The ground-state spin of V₆Cr₃ as a triangulated polyhedron with 9 vertices

Sites 1, 2, 3, 7, 8, 9 are V⁴⁺ (s = 1/2); sites 4, 5, 6 are Cr³⁺ (s = 3/2). H = Σ J Sᵢ·Sⱼ over 21 bonds (model values, cm⁻¹):
J = 120 on 1–2, 1–3, 2–3, 7–8, 7–9, 8–9
J = 20 on 1–4, 1–5, 2–5, 2–6, 3–4, 3–6, 4–5, 4–6, 4–7, 4–8, 5–6, 5–8, 5–9, 6–7, 6–9
Without diagonalizing, which total spin from 1/2 to 15/2 has the least energy E(S)? M is the total Sᶻ.

Bounds are rounded outwards (lower ones down, upper ones up). Differences and the percentage come from the printed bounds.

Lieb–Mattis fails on the loop 1–2–3–1, with its 3 antiferromagnetic bonds. A best collinear state turns 3, 5, 7 down and frustrates 1–2, 1–4, 2–6, 4–6, 4–8, 6–9, 8–9, for an energy −495 + 2×165 = −165 and |M| = 5/2. Others tie with it at |M| = 1/2 and 3/2.

S(A) sums the spins on the sites A, and a ⊗ b → c gives the sizes of two spins and of their sum. In a coupled state Sᵢ acts as gᵢS(A) (projection theorem), with g = 1 at first. Joining A to B adds the energy K times the product S(A)·S(B), where K = Σ J gᵢgⱼ over the bonds between them:
  Align S(3,5) to 2: g = 1/4 for s = 1/2 and 3/4 for s = 3/2.
  Align S(4,9) to 2: g = 1/4 for s = 1/2 and 3/4 for s = 3/2.
  Align S(6,8) to 2: g = 1/4 for s = 1/2 and 3/4 for s = 3/2.
  S₁ with S₂, 1/2 ⊗ 1/2 → 0: product (0 − 0.75 − 0.75)/2 = −0.75, K = 120, energy −90.
  S(4,9) with S(6,8), 2 ⊗ 2 → 2: product (6 − 6 − 6)/2 = −3, K = 20×(3/4)×(3/4) + 2×20×(1/4)×(3/4) + 120×(1/4)×(1/4) = 26.25, energy −78.75; g scales by 1/2 and 1/2.
  S(4,6,8,9) with S₇, 2 ⊗ 1/2 → 3/2: product (3.75 − 6 − 0.75)/2 = −1.5, K = 2×20×(3/8) + 2×120×(1/8) = 45, energy −67.5; g scales by (6 − 1.5)/3.75 = 6/5 and −1/5.
  S(3,5) with S(4,6,7,8,9), 2 ⊗ 3/2 → 1/2: product (0.75 − 6 − 3.75)/2 = −4.5, K = 2×20×(1/4)×(9/20) + 2×20×(9/20)×(3/4) + 2×20×(3/20)×(3/4) = 22.5, energy −101.25.
So min E ≤ −90 − 78.75 − 67.5 − 101.25 = −337.5, with S = 1/2 carried by S(3…9). A matrix-product state certifies E(1/2) ≤ −374.01. Any sector with a lower bound above that is out.

Split H − 110M into solvable pieces, whose minima add up to a lower bound. M′ is a piece's own M:
  50 S(1,2,3)² − 50M′ is least at spin 1/2: 50×0.75 − 50×(1/2) = 12.5; likewise S(7,8,9)²
  10 S(1,2,5)² − 30M′ is least at spin 1/2: 10×0.75 − 30×(1/2) = −7.5; likewise S(1,3,4)², S(2,3,6)², S(4,7,8)², S(5,8,9)² and S(6,7,9)²
  10 S(4,5,6)² − 50M′ is least at spin 3/2: 10×3.75 − 50×(3/2) = −37.5
Bonds in several pieces get their full J: 100 + 20 = 120 on 1–2 (and bonds equivalent by symmetry). The pieces' fields total 50 + 2×30 = 110 on every site. Subtract the squares' s(s+1) terms, 652.5. The sum is 2×12.5 − 6×7.5 − 37.5 − 652.5 = −710, so at M = S, E(S) ≥ −710 + 110S. That reaches −374.01 at S ≈ 3.05, and excludes S ≥ 7/2.

A moment bound minimizes ⟨H⟩ requiring only ⟨O†O⟩ ≥ 0 for spin polynomials O of a given degree (at degree 3, scalars and vectors on connected sites), and that S² acts as S(S+1) in the moments used. Optimality adds two facts about a sector's lowest state: ⟨[H, Sᵢ·Sⱼ×Sₖ]⟩ = 0, and ⟨[O, [H, O]]⟩ ≥ 0 for O = Σ c Sᵢ·Sⱼ. Certified bounds on E(S) (costs are for S = 1/2), with a dash where one wasn't run:
S | multiplets | degree 1 (6 moments, <0.1 s) ≥ | degree 2 (59, <0.1 s) ≥ | + optimality (59, 0.1 s) ≥ | + degree 3 (335, 0.9 s) ≥ | trial ≤
1/2 | 104 | −574.91 | −379.09 | −378.05 | −374.31 | −374.01
3/2 | 166 | −539.43 | −348.89 | −347.69 | −342.32 | −341.50
5/2 | 168 | −479.94 | −296.52 | – | – | –
The spins not listed are already excluded.

Degree 1 removes none; degree 2 removes S = 3/2 and 5/2. E(1/2) is enclosed to 0.3 cm⁻¹ (0.080% of 374.01). So the ground state has S = 1/2. The lowest level of another spin lies between −342.32 + 374.01 = 31.69 and −341.5 + 374.31 = 32.81 cm⁻¹ higher.

Uncertified, symmetrized ⟨Sᵢ·Sⱼ⟩ at S = 1/2 in the last relaxation (trial state in brackets), for one bond of each symmetry class: −0.24 (−0.24) on 1–2, −0.44 (−0.44) on 1–4, −1.55 (−1.55) on 4–5.